How low can the lattice energy of rigid-ion CaTiN₂ be, over all crystal structures?

Ions are modelled as classical hard spheres with central point charges: Ca²⁺ of radius 1 Å, Ti⁴⁺ of radius 0.6 Å and N³⁻ of radius 1.45 Å. Two ions that don't overlap have the energy Z_i Z_j/r, with r in Å, so the unit is e²/(4πε₀ Å), about 14.4 eV. The radii only define a model, which needn't reproduce a real compound. Bound E₀, the infimum of the Ewald energy per formula unit over all periodic arrangements with the composition CaTiN₂, at any density and with any cell.

Bounds are rounded outwards (lower ones down, upper ones up). Gaps come from the printed bounds.

Onsager spreads each charge over its ion's surface. By Newton's theorem no pair energy changes, and the total with the self-energies Z²/(2R) is a nonnegative field energy. So E₀ ≥ −(4/1 + 16/0.6 + 18/1.45)/2 ≈ −(4 + 26.6667 + 12.4138)/2 ≥ −21.55. Shells of like sign may overlap, since that only lowers their repulsion. So the cations' shells can grow by δ if the anions' shrink by δ. The best δ solves 4/(1 + δ)² + 16/(0.6 + δ)² = 18/(1.45 − δ)², and δ = 0.43 gives E₀ ≥ −(4/1.43 + 16/1.03 + 18/1.02)/2 ≈ −(2.7972 + 15.534 + 17.6471)/2 ≥ −17.99.

The contact distances are Ca–Ca 2, Ca–Ti 1.6, Ca–N 2.45, Ti–Ti 1.2, Ti–N 2.05, N–N 2.9, and the radius ratios are 0.69 and 0.41. Each structure type (or its antitype) below has its free parameters tuned within a range and is shrunk until ions touch. Only the nearest shells are listed.
type | N around Ca | N around Ti | touching, to 0.5% | volume (Å³) | E, at most
α-NaFeO₂ (c/a = 6.15) | 6 at 2.45, 6 at 3.80 | 6 at 2.05, 6 at 3.55 | Ca–N, Ti–N, N–N | 43.4 | −15.091
chalcopyrite (c/a = 1.83) | 4 at 2.45, 4 at 4.00 | 4 at 2.05, 4 at 4.22 | Ca–N, Ti–N | 68.2 | −14.291
γ-LiFeO₂ (c/a = 1.84) | 6 at 2.45, 8 at 4.02 | 2 at 2.05, 4 at 2.45 | Ca–N, Ti–N | 53.8 | −14.094
The first is R-3m (hexagonal axes) with a = 2.901 and c/a = 6.151, Ca at (0, 0, 0), Ti at (0, 0, 1/2), N at (0, 0, 0.233).
The α-NaFeO₂ type lies 2.899 above the better smearing bound. No shells overlap in it, so all of that is field energy.

More generally, replace each pair energy by a smooth h_ij(r) that is no larger beyond contact. If the matrix of Fourier transforms ĥ_ij(k) is positive semidefinite, the sum of h over all pairs and self-pairs is a sum of squares over k, so E₀ ≥ −[h_CaCa(0) + h_TiTi(0) + 2h_NN(0)]/2. A semidefinite program takes h_ij as a Gaussian-smoothed pair energy plus a polynomial in r² times a Gaussian, and interval arithmetic verifies it. Its dual is the relaxed optimum, a set of neighbour shells (uncertified, and counted only above 0.02 neighbours) that no crystal need have. Gaps are relative to the best lattice energy found.
method | N touching Ca | N touching Ti | h_CaCa(0), h_TiTi(0), h_NN(0) | lower bound | gap | seconds (per Gaussian width)
ionic radii | – | – | 4.000, 26.667, 6.207 | −21.55 | 43% | –
shifted radii | – | – | 2.797, 15.534, 8.824 | −17.99 | 19% | –
degree 3 | 4.5 | 8.87 | 2.463, 12.649, 8.618 | −16.18 | 7.2% | 1.4
degree 7 | 3.44 | 8.09 | 2.280, 11.939, 8.696 | −15.806 | 4.7% | 1.8
degree 15 | 3.43 | 7.93 | 2.2792, 11.9014, 8.6579 | −15.749 | 4.4% | 4.5
degree 23 | 3.43 | 7.92 | 2.279, 11.898, 8.659 | −15.748 | 4.4% | 8.6
So −15.748 ≤ E₀ ≤ −15.091.

nearest shells | relaxed optimum | α-NaFeO₂ type
Ca around Ca | 2.6 at 3.73, 1.46 at 4.92 | 6 at 2.90, 6 at 5.02
Ti around Ca | 3.81 at 3.31, 0.59 at 4.45 | 6 at 3.41, 6 at 4.48
N around Ca | 3.43 at 2.45, 3.31 at 3.99 | 6 at 2.45, 6 at 3.80
Ti around Ti | 10.5 at 2.90, 3.88 at 3.95 | 6 at 2.90, 6 at 5.02
N around Ti | 7.92 at 2.05, 9.81 at 3.54 | 6 at 2.05, 6 at 3.55
N around N | 12 at 2.90, 10.7 at 4.36 | 9 at 2.90, 3 at 3.95
Without the hard cores between like charges, the bound falls to −16.055, and the optimum has N–N pairs at 2.67.